Charge transfer with three strictly correlated electrons on 7 sites of a square lattice

A finite lattice model has three electrons, at most one per site. The sites are A (3,0), B (2,1), C (3,1), D (0,2), E (1,2), F (2,2), G (3,2):

        A
      B C
  D E F G

The Coulomb pair energy 100/r is rounded to w = 100, 71, 50, 45, 35, 33, 32, 28 at squared distances r² = 1, 2, 4, 5, 8, 9, 10, 13. For 0 ≤ x ≤ 0.4 the mean occupations are ρ = A 0.2 + x, B 1 − x, C 0.6 − x, D 0.1 + x, E 0.2 + x, F 0.5, G 0.4 − x. A plan is a mixture of configurations (lists of occupied sites) with these means, and V(x) is the least mean repulsion of any plan.

The pair energies are
   B   C  D   E   F   G
A 71 100 28  35  45  50
B    100 45  71 100  71
C        32  45  71 100
D           100  50  33
E               100  50
F                   100

Lower bounds. For a potential u on the sites, let c be the least of repulsion minus summed u over the 35 configurations. Averaging over a plan gives V(x) ≥ c + Σ u_i ρ_i(x), a line of slope u_A + u_D + u_E − u_B − u_C − u_G. Each u below is optimal at the stated x, and a configuration that attains c is in brackets.
1. At x = 0, u = (43, 118, 98, 0, 43, 98, 74) has c = 216 − 259 = −43 (ABF) and Σuρ = 272.6 − 204x, so V ≥ 229.6 − 204x.
2. At x = 0.4, u = (0, 72, 30, 39, 96, 75, 15) has c = 177 − 168 = 9 (ABE) and Σuρ = 156.6 + 18x, so V ≥ 165.6 + 18x.
3. Lines 1 and 2 cross at x ≈ 0.29, where u = (21, 102, 60, 0, 43, 82, 36) has c = 177 − 166 = 11 (ABE) and Σuρ = 206.2 − 134x, so V ≥ 217.2 − 134x.
4. Lines 1 and 3 cross at x ≈ 0.18, where u = (43, 102, 82, 0, 43, 82, 58) has c = 177 − 188 = −11 (ABE) and Σuρ = 232.6 − 156x, so V ≥ 221.6 − 156x.
5. Lines 2 and 3 cross at x ≈ 0.34, where u = (21, 93, 51, 0, 57, 96, 36) has c = 177 − 171 = 6 (ABE) and Σuρ = 201.6 − 102x, so V ≥ 207.6 − 102x.

Upper bounds. At both ends, and wherever the highest line changes, a plan attains it:
x = 0: 0.5 BCF + 0.2 ABG + 0.1 BCE + 0.1 BDG + 0.1 BEG costs 0.5·271 + 0.2·192 + 0.1·216 + 0.1·149 + 0.1·192 = 229.6.
Lines 1 and 4, x = 8/48 = 1/6: 1/3 ABF + 4/15 BCE + 1/6 CDF + 0.1 BDG + 0.1 BEG + 1/30 ABG costs (1/3)·216 + (4/15)·216 + (1/6)·153 + 0.1·149 + 0.1·192 + (1/30)·192 = 195.6.
Lines 4 and 3, x = 4.4/22 = 0.2: 0.3 ABF + 0.2 BCE + 0.2 CDF + 0.1 ABE + 0.1 BDG + 0.1 BEG costs 0.3·216 + 0.2·216 + 0.2·153 + 0.1·177 + 0.1·149 + 0.1·192 = 190.4.
Lines 3 and 5, x = 9.6/32 = 0.3: 0.4 ABE + 0.3 CDF + 0.1 ABF + 0.1 BDF + 0.1 BEG costs 0.4·177 + 0.3·153 + 0.1·216 + 0.1·195 + 0.1·192 = 177.
Lines 5 and 2, x = 42/120 = 0.35: 0.45 ABE + 0.25 CDF + 0.15 BDF + 0.05 ADF + 0.05 AEF + 0.05 BEG costs 0.45·177 + 0.25·153 + 0.15·195 + 0.05·123 + 0.05·180 + 0.05·192 = 171.9.
x = 0.4: 0.4 ABE + 0.2 CDF + 0.1 ADF + 0.1 AEF + 0.1 BDE + 0.1 BDF costs 0.4·177 + 0.2·153 + 0.1·123 + 0.1·180 + 0.1·216 + 0.1·195 = 172.8.
Mixing neighbouring plans attains it in between, so V is exact throughout. Its greatest sag below its end-to-end chord is 10.8, and relative to that the largest gap was 72% with 2 lines and 12% with 3 or 4.

At a kink two potentials are optimal, so their difference stops a combination of counts n from fluctuating:
x | slope | in every optimal plan
1/6 | −204 → −156 | n(ADE) = 1
0.2 | −156 → −134 | n(ACG) = 1
0.3 | −134 → −102 | 14n(EF) − 9n(BC) = 5
0.35 | −102 → 18 | n(DE) = 1
For any bias b between −102 and 18, V(x) − bx is least at x = 0.35.